Quantum bond vibrations in a C₂₅H₁₃⁻ skeleton with seven six-membered rings

In a Su–Schrieffer–Heeger model without Coulomb terms, 26 π electrons in all, each of spin ½, move on 25 carbon atoms, bonded along 1–2–3–4–5–6–7–8–9–10–1, 3–22–21–20–5, 4–9, 6–17–18–19–20, 7–14–15–16–17, 8–11–12–13–14, 16–25–24–23–18. The one-electron matrix h has −t on each of the 31 bonds, and each t is the coordinate of its own untruncated oscillator, with the potential (t − 1)²/κ and the quantum ω. In units of an unstrained bond's hopping, κ = 0.5 and ω = 0.2. Enclose the ground energy E, counted from the free oscillators' zero-point energy.

Bounds are rounded outwards (lower ones down, upper ones up), and both terms of a bond's energy are rounded so as to lower it. The tables' gaps come from the printed numbers.

At t = 1, det(x + h) = x(x − 1)²(x + 1)²(x²⁰ − 29x¹⁸ + 357x¹⁶ − 2448x¹⁴ + 10307x¹² − 27672x¹⁰ + 47564x⁸ − 51021x⁶ + 32016x⁴ − 10220x² + 1160). The occupied Hückel levels are −2.670, −2.274, −2.164, −1.791, −1.628, −1.531, −1.261, −1.125, −1.000, −1.000, −0.855, −0.479, 0, which before rounding give −35.555. A Lewis structure that doubles 2–3, 4–5, 6–17, 7–14, 8–11, 9–10, 12–13, 15–16, 18–23, 19–20, 21–22, 24–25, at t = 1.5, gives E ≤ −12·2.5 = −30.

At any geometry the electrons' energy is at least −tr|X| + μ, with X = h − μ, and tr|X| ≤ tr(A + XA⁻¹X)/2 for every matrix A > 0. That is quadratic in the t's, so H lies above a set of softened harmonic oscillators. For μ = 0 and a diagonal A, each atom adds −A/2. A bond gains −ct², with c the mean of 1/A on its two atoms, and its ground energy is −c/(1 − κc) + (ω/2)(√(1 − κc) − 1).
A = 2.1, as in McClelland's bound, gives E ≥ −25·1.05 − 31(0.625 + 0.0128) = −46.0218. Better, take A = 1.9 on the 13 atoms with two bonds and 2.3 on the twelve atoms with three bonds:
seven bonds of type 2–2: c = 10/19, 1 − κc = 14/19, energy −0.7143 − 0.0142
twelve bonds of type 2–3: c = 210/437, 1 − κc = 332/437, energy −0.6326 − 0.0129
twelve bonds of type 3–3: c = 10/23, 1 − κc = 18/23, energy −0.5556 − 0.0116
So E ≥ −(13·1.9 + 12·2.3)/2 − 7·0.7285 − 12·0.6455 − 12·0.5672 = −45.8019.

From above, relaxing the bonds to t = 1 + κp, with p the bond order, moves the levels to −3.39, −2.92, −2.78, −2.32, −2.10, −2.00, −1.65, −1.44, −1.32, −1.29, −1.10, −0.67, 0, at an elastic cost of 5.197. From the unrounded levels, that determinant gives E ≤ −40.743, and mixing in states with one phonon and one electron–hole pair gives E ≤ −40.895 (70 ms). The unrounded levels' HOMO–LUMO gap goes from 0.479 to 0.673. The tables give upper minus lower bound relative to the upper bound's gain over Hückel, here 5.340. The choice A = |X|, with μ at the Fermi level, makes the inequality exact at one geometry. At the relaxed one its diagonal is 1.78, 1.69, 2.04, 2.01, 1.98, 2.00, 1.99, 2.02, 2.01, 1.70, 1.68, 1.78, 1.67, 2.07, 1.58, 2.07, 1.98, 2.07, 1.60, 2.05, 1.71, 1.71, 1.65, 1.79, 1.65. The first two rows are worked above, and each later bound is a separate certificate with a full matrix A.
A | E ≥ | gap
a number | −46.0218 | 96%
by number of bonds | −45.8019 | 92%
|X| with every t ≈ 1.29 | −41.497 | 11%
|X| at the relaxed geometry | −41.424 | 9.9%
optimized (70 ms) | −41.388 | 9.2%

At the relaxed geometry the comparison potential touches the true one and is convex, so for classical nuclei that geometry is the global minimum (to 10⁻⁶ in energy). The optimized A leaves frequencies of 0.69 to 0.88 times ω. Against the determinant it loses 0.645, 4.2% of that in the potential's minimum and 95.8% in zero-point energy, while the phonon admixture gains 0.152. Uncertified:
bonds | Hückel p | relaxed t | mean t in the lower bound
1–2 | 0.68 | 1.34 | 1.34
1–10 | 0.65 | 1.32 | 1.32
2–3 | 0.59 | 1.30 | 1.29
3–4 | 0.52 | 1.27 | 1.26
3–22 | 0.50 | 1.24 | 1.24
4–5 | 0.53 | 1.26 | 1.26
4–9 | 0.53 | 1.27 | 1.26
5–6 | 0.52 | 1.26 | 1.26
5–20, 7–14, 17–18 | 0.51 | 1.26 | 1.25
6–7 | 0.51 | 1.25 | 1.25
6–17, 7–8 | 0.55 | 1.28 | 1.27
8–9 | 0.43 | 1.20 | 1.21
8–11, 19–20 | 0.61 | 1.31 | 1.30
9–10 | 0.62 | 1.32 | 1.31
11–12 | 0.64 | 1.32 | 1.32
12–13 | 0.69 | 1.35 | 1.34
13–14, 16–25, 18–23 | 0.55 | 1.27 | 1.27
14–15 | 0.57 | 1.29 | 1.29
15–16 | 0.58 | 1.29 | 1.29
16–17 | 0.50 | 1.25 | 1.25
18–19 | 0.57 | 1.28 | 1.28
20–21 | 0.50 | 1.23 | 1.24
21–22 | 0.78 | 1.40 | 1.39
23–24, 24–25 | 0.67 | 1.34 | 1.33

one change | range of relaxed t | E ≥, relaxed A | E ≥, optimized A | E ≤ | gap
ω = 0.03 | as above | −40.846 | −40.845 | −40.769 | 1.5%
ω = 0.3 | as above | −41.764 | −41.690 | −40.959 | 14%
ω = 0.5 | as above | −42.443 | −42.271 | −41.071 | 22%
ω = 1 | as above | −44.142 | −43.625 | −41.291 | 41%
κ = 0.1 | 1.04 to 1.08 | −36.744 | −36.741 | −36.629 | 10%
κ = 0.2 | 1.08 to 1.16 | −37.924 | −37.915 | −37.699 | 10%
κ = 0.3 | 1.12 to 1.24 | −39.096 | −39.080 | −38.766 | 9.8%
κ = 1.2 | 1.44 to 2.01 | unstable | −49.334 | −48.312 | 8.0%
κ = 1.5 | 1.53 to 2.29 | unstable | −52.711 | −51.486 | 7.7%